The ground-state spin of Fe₈ as a sulfide-bridged trigonal prism with both ends capped

All 8 sites are Fe³⁺ (s = 5/2). H = Σ J Sᵢ·Sⱼ over 15 bonds (model values, cm⁻¹):
J = 300 on 1–2, 1–3, 1–4, 5–8, 6–8, 7–8
J = 250 on 2–3, 2–4, 3–4, 5–6, 5–7, 6–7
J = 200 on 2–5, 3–6, 4–7
Without diagonalizing, which total spin from 0 to 20 has the least energy E(S)? M is the total Sᶻ.

Bounds, including those in the coupled state's steps, are rounded outwards (lower ones down, upper ones up). Differences and the percentage come from the printed bounds.

Lieb–Mattis fails on the loop 1–2–3–1, with its 3 antiferromagnetic bonds. A best collinear state turns 3, 4, 5, 8 down and frustrates 1–2, 3–4, 5–8, 6–7, for an energy −24375 + 2×6875 = −10625 and |M| = 0.

S(A) sums the spins on the sites A, and a ⊗ b → c gives the sizes of two spins and of their sum. In a coupled state Sᵢ acts as gᵢS(A) (projection theorem), with g = 1 at first. Joining A to B adds the energy K times the product S(A)·S(B), where K = Σ J gᵢgⱼ over the bonds between them:
  Align S(3,4) to 5: g = 1/2, inner bonds 250×6.25 = 1562.5.
  Align S(6,7) to 5: g = 1/2, inner bonds 250×6.25 = 1562.5.
  S₁ with S(3,4), 5/2 ⊗ 5 → 5/2: product (8.75 − 8.75 − 30)/2 = −15, K = 2×300×(1/2) = 300, energy −4500; g scales by (8.75 − 15)/8.75 = −5/7 and 12/7.
  S(1,3,4) with S₅, 5/2 ⊗ 5/2 → 5: product (30 − 8.75 − 8.75)/2 = 6.25, K = 0, energy 0; g scales by 1/2 and 1/2.
  S(1,3,4,5) with S₂, 5 ⊗ 5/2 → 5/2: product (8.75 − 30 − 8.75)/2 = −15, K = 300×(−5/14) + 2×250×(3/7) + 200×(1/2) = 1450/7, energy −21750/7; g scales by (30 − 15)/8.75 = 12/7 and −5/7.
  S(6,7) with S₈, 5 ⊗ 5/2 → 5/2: product (8.75 − 30 − 8.75)/2 = −15, K = 2×300×(1/2) = 300, energy −4500; g scales by (30 − 15)/8.75 = 12/7 and −5/7.
  S(1…5) with S(6,7,8), 5/2 ⊗ 5/2 → 0: product (0 − 8.75 − 8.75)/2 = −8.75, K = 2×200×(36/49)×(6/7) + 2×250×(6/7)×(6/7) + 300×(−5/7)×(6/7) > 435.56, energy < −3811.1.
So min E ≤ 2×1562.5 − 2×4500 − 21750/7 − 3811.1 < −12793, with S = 0. A matrix-product state certifies E(0) ≤ −13316. Any sector with a lower bound above that is out.

Split H − 975M into solvable pieces, whose minima add up to a lower bound. M′ is a piece's own M:
  200 S₂·S₅ − 125M′ is least at 5/2 ⊗ 5/2 → 0: 200×(−8.75) − 125×0 = −1750; likewise S₃·S₆ and S₄·S₇
  25 S(1,2,3)² − 125M′ is least at spin 3/2: 25×3.75 − 125×(3/2) = −93.75; likewise S(1,2,4)², S(1,3,4)², S(5,6,8)², S(5,7,8)² and S(6,7,8)²
  100 S(1,2,3,4)² − 600M′ is least at spin 2: 100×6 − 600×2 = −600; likewise S(5,6,7,8)²
Bonds in several pieces get their full J: 200 + 2×50 = 300 on 1–2; 200 + 50 = 250 on 2–3 (and bonds equivalent by symmetry). The pieces' fields total 600 + 3×125 = 975 on every site. Subtract the squares' s(s+1) terms, 10937.5. The sum is −3×1750 − 6×93.75 − 2×600 − 10937.5 = −17950, so at M = S, E(S) ≥ −17950 + 975S. That reaches −13316 at S ≈ 4.75, and excludes S ≥ 5.

A moment bound minimizes ⟨H⟩ requiring only ⟨O†O⟩ ≥ 0 for spin polynomials O of a given degree (at degree 3, scalars and vectors on connected sites), and that S² acts as S(S+1) in the moments used. Optimality adds two facts about a sector's lowest state: ⟨[H, Sᵢ·Sⱼ×Sₖ]⟩ = 0, and ⟨[O, [H, O]]⟩ ≥ 0 for O = Σ c Sᵢ·Sⱼ. Certified bounds on E(S) (costs are for S = 0), with a dash where one wasn't run:
S | multiplets | degree 1 (6 moments, <0.1 s) ≥ | degree 2 (59, <0.1 s) ≥ | + optimality (59, <0.1 s) ≥ | + degree 3 (305, 0.6 s) ≥ | trial ≤
0 | 2666 | −14963 | −13524 | −13498 | −13372 | −13316
1 | 7700 | −14796 | −13354 | −13331 | −13213 | −13143
2 | 11,900 | −14461 | −13012 | – | – | –
3 | 14,875 | −13958 | −12500 | – | – | –
4 | 16,429 | −13289 | −11816 | – | – | –
The spins not listed are already excluded.

Degree 1 removes S = 4; degree 2 removes S = 2 and 3; optimality removes none; degree 3 removes S = 1. E(0) is enclosed to 56 cm⁻¹ (0.42% of 13316). So the ground state has S = 0, as the collinear state suggests. The lowest level of another spin lies between −13213 + 13316 = 103 and −13143 + 13372 = 229 cm⁻¹ higher.

Uncertified, symmetrized ⟨Sᵢ·Sⱼ⟩ at S = 0 in the last relaxation (trial state in brackets), for one bond of each symmetry class: −3.38 (−3.32) on 1–2, −1.89 (−1.93) on 2–3, −7.42 (−7.41) on 2–5.